Two-photon Rabi model with a Kerr term: which of two sectors lies lower

A doublet (σz = ±1, σ₊ = σ₋† = |↑⟩⟨↓|) couples to an untruncated oscillator a. In units of a's quantum,
H = a†a + 0.5σz + 0.25a†²a² + 0.25(a² + a†²)(σ₊ + σ₋).
E₁ is the lowest energy among the states that H connects to |0,↓⟩ (no quanta), and E₂ the same for |0,↑⟩. Enclose E₂ − E₁.

Bounds are rounded outwards (lower ones down, upper ones up), and pivots are rounded down. Gaps come from the printed numbers.

First sector. a²σ₊ annihilates |0,↓⟩, and a†²σ₊ and a†²σ₋ alternately generate |0,↓⟩, |2,↑⟩, |4,↓⟩, |6,↑⟩, |8,↓⟩, …. In this chain d(n) = ⟨n|H|n⟩ and β(n) = ⟨n−1|H|n⟩², counting sites from 0.
|4j,↓⟩: d(2j) = 4j − 0.5 + 0.25(4j)(4j−1) = 4j² + 3j − 0.5, β(2j) = 0.0625(4j)(4j−1).
|4j+2,↑⟩: d(2j+1) = (4j+2) + 0.5 + 0.25(4j+2)(4j+1) = 4j² + 7j + 3, β(2j+1) = 0.0625(4j+2)(4j+1).
Thus d = −0.5, 3, 6.5, 14, 21.5, 33, 44.5, 60, … and β = 0, 0.125, 0.75, 1.875, 3.5, 5.625, 8.25, 11.375, ….

Second sector. a²σ₋ annihilates |0,↑⟩, and a†²σ₋ and a†²σ₊ alternately generate |0,↑⟩, |2,↓⟩, |4,↑⟩, |6,↓⟩, |8,↑⟩, ….
|4j,↑⟩: d(2j) = 4j + 0.5 + 0.25(4j)(4j−1) = 4j² + 3j + 0.5, β(2j) = 0.0625(4j)(4j−1).
|4j+2,↓⟩: d(2j+1) = (4j+2) − 0.5 + 0.25(4j+2)(4j+1) = 4j² + 7j + 2, β(2j+1) = 0.0625(4j+2)(4j+1).
Thus d = 0.5, 2, 7.5, 13, 22.5, 32, 45.5, 59, … and β = 0, 0.125, 0.75, 1.875, 3.5, 5.625, 8.25, 11.375, ….

In the first sector, ψ = (10, −1) has Σψ² = 101 and Σdψ² = −50 + 3 = −47, and the links subtract 2(10√0.125) ≥ 7.07, so ⟨H⟩ ≤ (−47 − 7.07)/101 ≤ −0.535. For any weight q > 0, a link can lower the energy by at most qψ(n)² + (β/q)ψ(n−1)², by a completed square. So H ≥ diag R, with R(n) = d(n) − q(n) − β(n+1)/q(n+1) and q(0) = 0. In the second sector, q(2j) = 1.25(4j) and q(2j+1) = 1.25(4j+2) give
R(2j) = 4j² + 3j + 0.5 − 1.25(4j) − 0.05(4j+1) = 4j² − 2.2j + 0.45,
R(2j+1) = 4j² + 7j + 2 − 1.25(4j+2) − 0.05(4j+3) = 4j² + 1.8j − 0.65.
Beyond site 3, R(n) ≥ R(4) = 12.05 ≥ x = 0.414, so there the pivots of H − x, eliminated inwards by p(n) = d(n) − x − β(n+1)/p(n+1), are at least q(n). From q(4) = 10, rounding down:
p(3): 12.586 − 3.5/10 → 12.236
p(2): 7.086 − 1.875/12.236 → 6.932
p(1): 1.586 − 0.75/6.932 → 1.477
p(0): 0.086 − 0.125/1.477 → 0.001
All are positive, so E₂ ≥ 0.414 > −0.535 ≥ E₁.

Conversely, for E₂, ψ = (50, −12, 1) has Σψ² = 2645 and Σdψ² = 1250 + 288 + 7.5 = 1545.5, and the links subtract 2(600√0.125 + 12√0.75) ≥ 445, so ⟨H⟩ ≤ (1545.5 − 445)/2645 ≤ 0.417. For E₁, q(2j) = 1.25(4j) and q(2j+1) = 1.25(4j+2) give
R(2j) = 4j² + 3j − 0.5 − 1.25(4j) − 0.05(4j+1) = 4j² − 2.2j − 0.55,
R(2j+1) = 4j² + 7j + 3 − 1.25(4j+2) − 0.05(4j+3) = 4j² + 1.8j + 0.35.
Beyond site 3, R(n) ≥ R(4) = 11.05 ≥ x = −0.538, and from q(4) = 10:
p(3): 14.538 − 3.5/10 → 14.188
p(2): 7.038 − 1.875/14.188 → 6.905
p(1): 3.538 − 0.75/6.905 → 3.429
p(0): 0.038 − 0.125/3.429 → 0.001
Hence 0.949 ≤ E₂ − E₁ ≤ 0.417 + 0.538 = 0.955.

With more digits, and the two gaps' sum relative to the splitting of about 0.952:
last site kept | E₁ | E₂ | both gaps/splitting | decided | time
1 | [−0.5370, −0.5353] | [0.4130, 0.4209] | 0.010 | yes | 5 ms
2 | [−0.536486, −0.536444] | [0.41525, 0.41547] | 2.8e-4 | yes | 8 ms
3 | [−0.53646614, −0.53646560] | [0.4153379, 0.4153416] | 4.5e-6 | yes | 8 ms
So 0.9518035 ≤ E₂ − E₁ ≤ 0.9518078 from the last row, against 1 without the coupling. The last row's upper states have ⟨a†a⟩ ≈ 0.0217 and ⟨σz⟩ ≈ −0.979, against ⟨a†a⟩ ≈ 0.112 and ⟨σz⟩ ≈ 0.892 (uncertified).

With the couplings scaled by λ:
λ | E₂ − E₁
0.25 | [0.997, 0.998]
0.5 | [0.988, 0.989]
0.75 | [0.973, 0.974]
1 | [0.951, 0.952]
1.25 | [0.924, 0.925]
1.5 | [0.890, 0.891]
2 | [0.801, 0.802]